The transverse-field Ising model on a 10-site fragment of the triangular lattice, at Γ = 0.5

With Pauli matrices on 10 sites, H = C − Γ Σ Xᵢ and C = Σ J ZᵢZⱼ over 16 bonds:
J = −1 on 1–2, 1–3, 2–3, 3–5, 3–6, 4–5, 4–8, 5–6, 5–8, 5–9, 6–7, 6–9, 6–10, 7–10, 8–9, 9–10
Bound the lowest energy E₀.

Bounds are rounded outwards (lower ones down, upper ones up), and the values g(b) are rounded down before they are summed. Errors come from the printed bounds.

C is least, −16, in 2 configurations, such as all up. So −16 − 10×0.5 = −21 ≤ E₀ ≤ −16. Give each site half of its bonds' energy, of size at most ½Σ|J|. Xᵢ anticommutes with that, so E₀ ≥ −4×√(0.5² + 1²) − 2×√(0.5² + 1.5²) − 2×√(0.5² + 2²) − 2×√(0.5² + 2.5²) ≥ −16.857.

No off-diagonal element is positive, so E₀ ≥ min Hψ/ψ over configurations, for any ψ > 0 (Barta). Take ψ = r^(C/2) with r = 0.56. If flipping site i raises C by 2bᵢ, then Hψ/ψ = Σ g(bᵢ) with g(b) = −b/2 − 0.5×0.56ᵇ, which is at least −2.528 at b = 5, −2.05 at 4, −1.588 at 3, −1.157 at 2, −0.78 at 1, −0.5 at 0, −0.393 at −1, −0.595 at −2, −1.348 at −3, −3.085 at −4, −6.579 at −5. The worst configuration at each value of C:
C | configurations | down spins of the worst | Hψ/ψ
−16 | 2 | {} | 2g(5) + 2g(4) + 2g(3) + 4g(2) ≥ −16.96
−12 | 12 | {1} | 2g(5) + g(4) + 2g(3) + 3g(2) + g(0) + g(−2) ≥ −14.848
−10 | 8 | {8} | g(5) + g(4) + 2g(3) + 4g(2) + g(0) + g(−3) ≥ −14.23
−8 | 34 | {3} | g(4) + 4g(3) + 2g(2) + 2g(0) + g(−4) ≥ −14.801
−6 | 64 | {5} | 2g(3) + 5g(2) + g(1) + g(0) + g(−5) ≥ −16.82
−4 | 88 | {4,9} | g(4) + g(3) + 3g(2) + 2g(1) + g(−1) + g(−2) + g(−4) ≥ −12.742
−2 | 176 | {1,5} | 2g(3) + 2g(2) + g(1) + 3g(0) + g(−2) + g(−5) ≥ −14.944
0 | 182 | {6,8} | 3g(2) + 2g(1) + 3g(0) + g(−3) + g(−5) ≥ −14.458
2 | 192 | {1,4,6} | g(2) + 3g(1) + 3g(0) + 2g(−2) + g(−5) ≥ −12.766
4 | 188 | {1,6,8} | 2g(1) + 5g(0) + g(−2) + g(−3) + g(−5) ≥ −12.582
6 | 72 | {1,2,5,6,8} | g(1) + 3g(0) + 2g(−1) + 2g(−2) + g(−3) + g(−4) ≥ −8.689
8 | 6 | {3,4,7,9} | 2g(0) + 4g(−1) + 2g(−2) + 2g(−4) ≥ −9.932
So Barta's bound is E₀ ≥ −16.96.

The eigenvector certifies −16.44625 ≤ E₀ ≤ −16.44624. It has mean X ≈ 0.18, and weight ≈ 0.91 on the 2 minima of C. Optimized Barta and Rayleigh bounds, with sizes counted after symmetry, and errors from that upper end relative to the 0.44624 that it gains below −16:
  log ψ ∝ C (1 parameter): −16.949 (113%) and −16.262 (41%)
  a weight per bond (9 parameters): −16.523 (17%) and −16.364 (18%)
  + ZᵢZⱼ at distance 2 (17 parameters): −16.483 (8.2%) and −16.421 (5.7%)
  + all ZᵢZⱼ (22 parameters): −16.464 (4.0%) and −16.434 (2.7%)
  + any function of each bᵢ (30 parameters, 0.1 s): −16.4517 (1.2%) and −16.4447 (0.35%)
Minimizing ⟨H⟩ subject only to ⟨O†O⟩ ≥ 0 needs no enumeration. It gives −16.519 (16%; 72 moments) with O spanned by 1 and single Paulis, −16.519 (16%; 163 moments) with bond ZZ too and −16.44677 (0.12%; 980 moments, 0.5 s) with all bond strings.

The two simple lower bounds at other fields, each retuned:
Γ | anticommutation ≥ | r | Barta ≥ | E₀ ≤
0.25 | −16.23 | 0.482 | −16.33 | −16.11
1 | −19.12 | 0.652 | −18.86 | −17.78
3 | −34.38 | 0.8357 | −33.26 | −31.78
10 | −101.44 | 0.9496 | −100.91 | −100.42